Two qubits with Heisenberg exchange, and one mode with anisotropic coupling

With Pauli matrices X, Y, Z and an untruncated oscillator a, in units of a's quantum,
H = 0.5Z₁ + Z₂ + 0.25(X₁X₂ + Y₁Y₂ + Z₁Z₂) + a†a + [(0.8(X₁ − X₂) − 0.4i(Y₁ − Y₂))a† + h.c.].
Bound the ground energy E from below, by sums of squares and by constraints on the ground state's moments.

Bounds are rounded outwards (lower ones down, upper ones up). Gaps and percentages come from the printed numbers, unless stated otherwise.

H is real and commutes with Z₁Z₂(−1)^(a†a). A Ritz state with up to 16 quanta gives E ≤ −3.06984615, which is S ≈ 1.82 below the uncoupled level at −1.250. Dropping the square A†A with A = 0.8(X₁ − X₂) − 0.4i(Y₁ − Y₂) + a leaves −1.6 − 0.14Z₁ + 0.36Z₂ + 1.53X₁X₂ + 0.57Y₁Y₂ + 0.25Z₁Z₂, so E ≥ −4.0088, a gap of 0.52 S.

Any other squares A†A may be dropped too, if what remains acts on the qubits alone. Letting A combine a, a† and qubit operators of the same symmetry gives −3.3137, closing 74% of that gap. Further terms in A, the best pair first, with the runners-up in brackets:
Z₁Z₂a and Z₁Z₂a†: −3.1266, 94% closed (in their place, the pair with Y₁Y₂a would reach about −3.1355 and that with Z₁a −3.1854).

Pruned and rounded, such a certificate is H = R + Σ Qᵢⱼvᵢ†vⱼ, with Q positive semidefinite and given by its lower triangle:
v = (X₁, iY₁, X₂, iY₂, iY₁Z₂, Z₁X₂, a, a†),
Q = [0.864; −0.061, 0.263; −0.403, 0.328, 0.904; 0.129, −0.148, −0.396, 0.18; −0.214, 0.009, 0.07, −0.009, 0.088; 0.167, 0.227, 0.199, −0.103, −0.047, 0.255; 0.57, −0.312, −0.836, 0.361, −0.087, −0.141, 0.873; 0.23, 0.088, 0.036, −0.039, −0.087, 0.141, 0, 0.127].
Expanding reproduces H's terms with oscillators, here up to adjoints:
X₁a: 0.57 + 0.23 = 0.8
iY₁a: 0.312 + 0.088 = 0.4
X₂a: −0.836 + 0.036 = −0.8
iY₂a: −0.361 − 0.039 = −0.4
a†a: 0.873 + 0.127 = 1
iY₁Z₂a: 0.087 − 0.087 = 0
Z₁X₂a: −0.141 + 0.141 = 0
What remains is R = −2.681 − 0.02Z₁ + 0.19Z₂ + 0.602X₁X₂ + 0.406Y₁Y₂ − 0.384Z₁Z₂, whose lowest eigenvalue gives E ≥ −3.327. This short version closes 73% of the first gap.

Allowing every A that is linear in the oscillator is the same as minimizing ⟨H⟩ over moments of degree 2 with all ⟨A†A⟩ ≥ 0, and gives −3.1235. An eigenstate also has ⟨[H, O]⟩ = 0, which that optimum violates. Of the most violated cases, these four gain most, with shares from unrounded bounds:
[H, X₁a] = −0.8 − 0.4Z₁ + 0.8X₁X₂ − 0.4iX₁Y₂ − X₁a + iY₁a + 0.5i(Y₁Z₂a − Z₁Y₂a) + 0.8(Z₁a² − Z₁a†a) has the mean 0.22. Imposed alone, it closes 54% of what is left.
[H, X₂a] = 0.8 + 0.4Z₂ − 0.8X₁X₂ + 0.4iY₁X₂ − X₂a + 2iY₂a − 0.5i(Y₁Z₂a − Z₁Y₂a) − 0.8(Z₂a² − Z₂a†a) has the mean −0.15. Imposed alone, it closes 28% of what is left.
[H, X₁Z₂a] = −0.8Z₂ − 0.4(X₁X₂ + Z₁Z₂) + 0.8iX₁Y₂ + 0.5i(Y₁a − Y₂a) − X₁Z₂a + iY₁Z₂a + 0.8(X₁X₂a² − X₁X₂a†a + Z₁Z₂a² − Z₁Z₂a†a) + 1.6i(X₁Y₂a² + X₁Y₂a†a) has the mean −0.18. Imposed alone, it closes 25% of what is left.
[H, Z₁X₂a] = 0.8Z₁ + 0.4(X₁X₂ + Z₁Z₂) − 0.8iY₁X₂ − 0.5i(Y₁a − Y₂a) − Z₁X₂a + 2iZ₁Y₂a − 0.8(X₁X₂a² − X₁X₂a†a + Z₁Z₂a² − Z₁Z₂a†a) − 1.6i(Y₁X₂a² + Y₁X₂a†a) has the mean −0.069. Imposed alone, it closes 4.0% of what is left.
A ground state has ⟨O†[H, O]⟩ ≥ 0 as well, since O cannot lower its energy. One case limits the fourth moment:
O = a²: ⟨1.6(X₁a†²a − X₂a†²a) − 0.8i(Y₁a†²a − Y₂a†²a) + 2a†²a²⟩ ≤ 0.

In the table O runs over the products whose commutator fits the degree, and ⟨Oᵢ†[H, Oⱼ]⟩ is a positive matrix.
constraints | moments | lower bound | gap/S | time
degree 2: squares | 27 | −3.1235 | 0.029 | 10 ms
and [H, O] | 27 | −3.0717 | 0.0010 | 20 ms
and O†[H, O] | 27 | −3.0714 | 8.5e-4 | 20 ms
degree 4: squares alone | 65 | −3.1235 | 0.029 | 30 ms
and O†[H, O] for O = a² | 65 | −3.0785 | 0.0048 | 20 ms
and [H, O] | 65 | −3.06999 | 7.9e-5 | 30 ms
and O†[H, O] | 65 | −3.06984618* | 1.6e-8 | 0.1 s
*Proved, but the solver was too inaccurate to tell whether these constraints give more.
Squares of degree 4 alone gain nothing, as their quartic terms cannot cancel. The solver's residuals are bounded with the ground state's ‖aᵏψ‖ ≤ 2.4ᵏ, which follows from taking those powers for O. Maximizing ⟨H⟩ under the last row's constraints gives E ≤ −3.0687 with no trial state.

With ⟨H⟩ held below the Ritz bound, the sixth row encloses these moments of the equal mixture of ground states:
moment | first row's optimum (uncertified) | proved
⟨Z₁⟩ | −0.125 | [−0.117, −0.114]
⟨Z₂⟩ | −0.343 | [−0.331, −0.323]
⟨X₁X₂⟩ | −0.921 | [−0.927, −0.925]
⟨Y₁Y₂⟩ | −0.193 | [−0.129, −0.124]
⟨Z₁Z₂⟩ | −0.135 | [−0.079, −0.073]
⟨X₁a⟩ | −1.467 | [−1.49, −1.47]
⟨iY₁a⟩ | −0.061 | [−0.069, −0.063]
⟨X₂a⟩ | 1.386 | [1.40, 1.42]
⟨iY₂a⟩ | 0.031 | [0.024, 0.035]